Two electrons in an elliptic quantum dot

Two electrons in a trap with frequencies 1 and 1.8 have the relative Hamiltonian H = p² + ¼[x² + 3.24y²] + λ/r on ℝ², in oscillator units, with λ = 6. E₁ ≤ E₂ ≤ … are its triplet levels that are even in x and odd in y.

Bounds, including ρ, are rounded outwards (lower ones down, upper ones up). Gaps come from the printed numbers.

At λ = 0, the levels (i + ½) + 1.8(j + ½), with i even and j odd, begin with 3.2 at (0, 1), 5.2 at (2, 1), 6.8 at (0, 3), 7.2 at (4, 1), 8.8 at (2, 3), 9.2 at (6, 1) and 10.4 at (0, 5). The tangent 6/r ≥ 9/2.35 − 3r²/2.35³ takes 0.92465 off each squared trap frequency, leaving modes 0.2745 and 1.5216. So E₁ ≥ 6.249 from 3.8298 + 0.5 × 0.2745 + 1.5 × 1.5216 and E₂ ≥ 6.798 from 3.8298 + 2.5 × 0.2745 + 1.5 × 1.5216.

Trial functions are rᵏ sin lθ exp(−0.325r²), with θ the angle from the x axis and |l| ≤ k ≤ D. H sends rᵏ to (l² − k²)rᵏ⁻² + λrᵏ⁻¹ + (1.3k + 1.3)rᵏ + (0.3875 − 0.56 cos²θ)rᵏ⁺², and between l = 1, 3 and 5, cos²θ has diagonal 1/4, 1/2, 1/2 and couplings 1/4 and 1/4.

Levels rise with λ, and if Eₙ₊₁ ≥ ρ, a state with mean η < ρ and variance σ² proves Eₙ ≥ η − σ²/(ρ − η). So start from E₇ ≥ 10.4, and raise λ while the Ritz value of E₆ (D = 28) stays under that.
λ | Ritz values just below η | η − σ²/(ρ − η) | from here on
3.1 | 6.68, 8.36, 8.70, 10.04 | 10.3563 − (4.1×10⁻¹¹)/(10.4 − 10.3563) | E₆ ≥ 10.356
3.8 | 5.70, 7.00, 8.63, 9.07 | 10.303003 − (4.268×10⁻¹²)/(10.356 − 10.303003) | E₅ ≥ 10.303
6 | 6.84, 8.00, 9.45 | 10.1488 − (1.1×10⁻¹²)/(10.303 − 10.1488) | E₄ ≥ 10.148

At λ = 6, take ρ = 10.148. On the lowest three Ritz vectors, each negative eigenvalue μ of H − ρ against (H − ρ)² gives one of Lehmann's lower bounds ρ + 1/μ, from E₃ down. E₁'s gap is relative to its Coulomb shift 3.64.
D | functions | E₃ | E₂ | E₁ | σ² for E₁ | gap | time
4 | 6 | [7.93, 10.19] | [6.81, 8.46] | ≤ 6.926 | 0.25 | – | 6 ms
6 | 12 | [8.44, 9.74] | [7.66, 8.08] | [6.822, 6.853] | 0.053 | 0.85% | 10 ms
8 | 20 | [9.04, 9.53] | [7.969, 8.011] | [6.8411, 6.8434] | 0.0061 | 0.063% | 10 ms
12 | 42 | [9.442, 9.456] | [8.00064, 8.00093] | [6.8425616, 6.8425703] | 2.8×10⁻⁵ | 0.00024% | 20 ms
16 | 72 | [9.454766, 9.454862] | [8.0008739, 8.0008750] | [6.842568160, 6.842568181] | 6.7×10⁻⁸ | 5.8×10⁻⁷% | 40 ms
Neither 5.2 nor 6.798 could have served as Temple's ρ for E₁. E₁'s trial state has weights 0.7046, 0.2656, 0.0279, 0.0018 in l = 1, 3, 5, 7, and under 0.0001 in each other l.